Replacing the long-range repulsion in the dication of triafulvalene by a short-range lower bound

The neutral parent is C₆H₄, with the SMILES C1=CC1=C1C=C1. Its six carbons, numbered in that order, have one π orbital each, and the seven bonds are 1–2–3–4–5–6, 1–3 and 4–6. The Hamiltonian is H = −t Σ hᵢⱼ + U Σ nᵢ↑nᵢ↓ + Σ Vᵢⱼ(nᵢ − 1)(nⱼ − 1), where hᵢⱼ = Σσ (c†ᵢσ cⱼσ + h.c.) hops along a bond. Here t = 2.4 eV and U = 8 eV. The geometry is idealized as flat, with bonds of 1.4 Å, regular rings and radial bonds from the rings; 1–3–4–6 is trans. The last sum has each pair of atoms once. At r Å apart, Vᵢⱼ is the screened form U/(2√(1 + 0.6117r²)) rounded to 0.01 eV, which at the shortest distances gives 2.70 eV at 1.40 Å, 1.71 eV at 2.70 Å and 1.27 eV at 3.82 Å.

E₀ is the lowest energy of this finite Pariser–Parr–Pople model with four π electrons. How much of the repulsion can a short-range model keep, while staying below it as an operator?

Bounds are rounded outwards (lower ones down, upper ones up), and the uniform repulsion W is rounded down. Errors come from the printed numbers.

Up to one-body terms the repulsion is ½Σᵢⱼ Vᵢⱼnᵢnⱼ, with Vᵢᵢ = U. Its rows for inequivalent atoms are:
atom 1: 8.00, 2.70, 2.70, 1.71, 1.27, 1.20
atom 3: 2.70, 2.70, 8.00, 2.70, 1.71, 1.71

Put xᵢ = nᵢ − ρᵢ, with ρ = (0.63, 0.63, 0.74, 0.74, 0.63, 0.63) rounded from the symmetry-averaged density of H's numerical ground state, so that Σxᵢ = 0; all eigenvalues below are on such neutral vectors. If V − W is positive semidefinite on them, dropping ½x·(V − W)x can only lower the energy. This is Onsager's argument, and it leaves the repulsion W and a one-body potential. The simpler model's ground state, tried in the full H, also gives an upper bound. A uniform on-site W can be as large as V's least eigenvalue, 4.739 eV, whose charge pattern is (0.19, 0.19, −0.66, 0.66, −0.19, −0.19). With W = 4.73 eV, the dropped term's mean in H's numerical ground state is spread over V's eigenvectors as follows.

eigenvalue v | ⟨x²⟩ along it | ½(v − 4.73)⟨x²⟩
4.739 | 0.5510 | 0.002
5.230 | 0.5193 | 0.130
5.370 | 0.5149 | 0.165
5.643 | 0.5034 | 0.230
8.791 | 0.0664 | 0.135

A small semidefinite program then chooses, for each of two ranges, a W that is positive semidefinite on neutral vectors and makes that mean nearly least, and V − W ⪰ 0 is checked exactly after rounding. The table has one entry of each symmetry class where some W isn't 0.

atom or pair | V | W on-site | W up to one bond
1 | 8.00 | 5.22 | 6.73
3 | 8.00 | 4.64 | 5.81
1–2 | 2.70 | 0 | 1.50
1–3 | 2.70 | 0 | 0.99
3–4 | 2.70 | 0 | 0.51

Each interacting model's energy is certified by Cholesky factorization in every spin sector, in about 0.02 s. The best determinant found gives −14.757 eV, which is 0.723 eV above the last row's upper bound. Errors are measured from that bound, as shares of this correlation energy.

W | largest eigenvalue of V − W | dropped term's mean in H's state | Σ⟨nᵢ↑nᵢ↓⟩ in the simpler model | E₀ ≥ | E₀ ≤ | lower bound's error
none (Hartree) | 8.79 | 5.758 | 0.67 | −21.875 | −14.741 | 885%
uniform on-site | 4.06 | 0.662 | 0.44 | −16.158 | −15.463 | 94%
on-site | 3.66 | 0.351 | 0.43 | −15.844 | −15.467 | 50%
up to one bond | 0.14 | 0.038 | 0.42 | −15.519 | −15.480 | 5.4%
all of V | 0.00 | 0.000 | 0.42 | −15.481 | −15.480 | –

Cutting V off in the fluctuations x, while keeping the one-body potential, isn't safe. Taking U alone or U and the bonds' Vᵢⱼ as W leaves least eigenvalues of −3.26 and −3.95 eV in V − W, and gives energies of about −12.750 and −15.484 eV, the first of which is above E₀.